18 particles with the Yukawa repulsion exp(−2r)/r in a periodic 2D cell

18 identical classical particles lie in a periodic cell of area 18, which is a 1 : 2 rectangle. They and their images interact by v(r) = exp(−2r)/r. Enclose e₀, the least value of the energy per particle e.

Bounds, including those on the frustration, are rounded outwards (lower ones down, upper ones up). Gaps come from the printed bounds.

The edges are 3, 6, and the wave exp(2πik·x) with indices (n₁ n₂) has k² = q/36, where q = 4n₁² + n₂². Take Ewald's split v = s + w with s = ∫ exp(−τr²) exp(−1/τ) dτ/√(πτ) over τ > π, and let a hat denote the Fourier transform. Then e = b + ½ Σ s(r) + ½ Σ m ŵ(k). The first sum is over a particle's partners and images, averaged over particles, and the second over k ≠ 0, with m = |Σ exp(2πik·x)|²/324. The constant is b = [ŵ(0) − w(0)]/2 = 0.36505. Both sums are nonnegative, so e₀ ≥ 0.3650.

A Bravais lattice fits if its reciprocal basis has integer indices with determinant ±18. The best found are:
basis | q | first three r (partners) | ½ Σ s | ½ Σ m ŵ | e, at most
(0 6) (3 3) | 36, 45 | 1 (2), 1.118 (4), 1.803 (4) | 0.0164 | 0.0143 | 0.3958
(3 0) (1 6) | 36, 40 | 1 (2), 1.054 (2), 1.202 (2) | 0.0171 | 0.0149 | 0.3971
(0 6) (3 1) | 36, 37 | 1 (2), 1.014 (2), 1.302 (2) | 0.0186 | 0.0160 | 0.3997
(3 0) (0 6) | 36, 36 | 1 (4), 1.414 (4), 2 (4) | 0.0193 | 0.0166 | 0.4010
None of 304 numerical descents beats the first.

Following Delsarte and Yudin, move a function g(x) = Σ g_k cos(2πk·x)/18 from the first sum to the second. Both stay nonnegative if g lies below s summed over images and g_k ≥ −ŵ(k), and the bound rises by [g₀ − g(0)]/2. Linear programs find g, and Taylor bounds on boxes prove the inequality. Gaps are relative to the 0.0308 between b and the upper bound. Unused waves have g_k = 0, so their ½ Σ m ŵ is dropped, which is listed for the best trial on the same scale. The relaxed (dual) optimum can give an unused wave an impossible m ≤ −0.002, and the first with k² < 5.5 is named.
q up to | waves | lower bound | gap | dropped | violated | seconds
9 | 16 | 0.3689 | 87% | 46% | m(1 3) = −0.66 | 0.1
20 | 36 | 0.3771 | 61% | 46% | m(0 5) = −0.35 | 0.2
40 | 66 | 0.3851 | 35% | 20% | m(2 6) = −0.10 | 0.2
80 | 128 | 0.3940 | 5.8% | under 0.1% | m(0 9) = −0.45 | 0.3
117 | 190 | 0.3945 | 4.2% | under 0.1% | m(1 11) = −0.010 | 0.8
181 | 286 | 0.3945 | 4.2% | under 0.1% | m(0 14) = −0.14 | 0.5
So 0.3945 ≤ e₀ ≤ 0.3958.

Some waves of the best certificate, with m averaged over those related by symmetry (uncertified; 0 means zero within the solvers' tolerance):
indices | number | q | k | ŵ | ŵ + g_k | m, relaxed | m, trial
(0 1) | 2 | 1 | 0.167 | 1.02 | 1.09 | 0 | 0
(0 2) | 2 | 4 | 0.333 | 0.538 | 0.579 | 0 | 0
(1 0) | 2 | 4 | 0.333 | 0.538 | 0.578 | 0 | 0
(1 4) | 4 | 20 | 0.745 | 0.0521 | 0.0432 | 0 | 0
(2 2) | 4 | 20 | 0.745 | 0.0521 | 0.0423 | 0 | 0
(0 5) | 2 | 25 | 0.833 | 0.0284 | 0.0167 | 0 | 0
(2 3) | 4 | 25 | 0.833 | 0.0284 | 0.0168 | 0 | 0
(1 5) | 4 | 29 | 0.898 | 0.0178 | 0.00827 | 0 | 0
(2 4) | 4 | 32 | 0.943 | 0.0127 | 0.00346 | 0 | 0
(0 6) | 2 | 36 | 1.000 | 0.00812 | 0 | 0.18 | 1
(3 0) | 2 | 36 | 1.000 | 0.00812 | 1.9×10⁻⁵ | 0 | 0
(3 1) | 4 | 37 | 1.014 | 0.00728 | 0 | 0.20 | 0
(1 6) | 4 | 40 | 1.054 | 0.00525 | 0 | 0.24 | 0
(3 2) | 4 | 40 | 1.054 | 0.00525 | 0 | 0.12 | 0
(2 5) | 4 | 41 | 1.067 | 0.00471 | 0 | 0.30 | 0
(3 3) | 4 | 45 | 1.118 | 0.00307 | 0 | 0.33 | 1
(0 7) | 2 | 49 | 1.167 | 0.00201 | 0 | 0.25 | 0
(2 6) | 4 | 52 | 1.202 | 0.00147 | 0 | 0.095 | 0
(3 4) | 4 | 52 | 1.202 | 0.00147 | 0 | 0.041 | 0
(1 7) | 4 | 53 | 1.213 | 0.00133 | 0.00014 | 0 | 0
Over all waves, and from unrounded values, the trial's ½ Σ (ŵ + g_k) m is under 1% of the gap, and its pairs' s − g is the rest.

The infinite triangular crystal has e = 0.393543. This cell provably frustrates it, by between 0.00095 and 0.0023 per particle.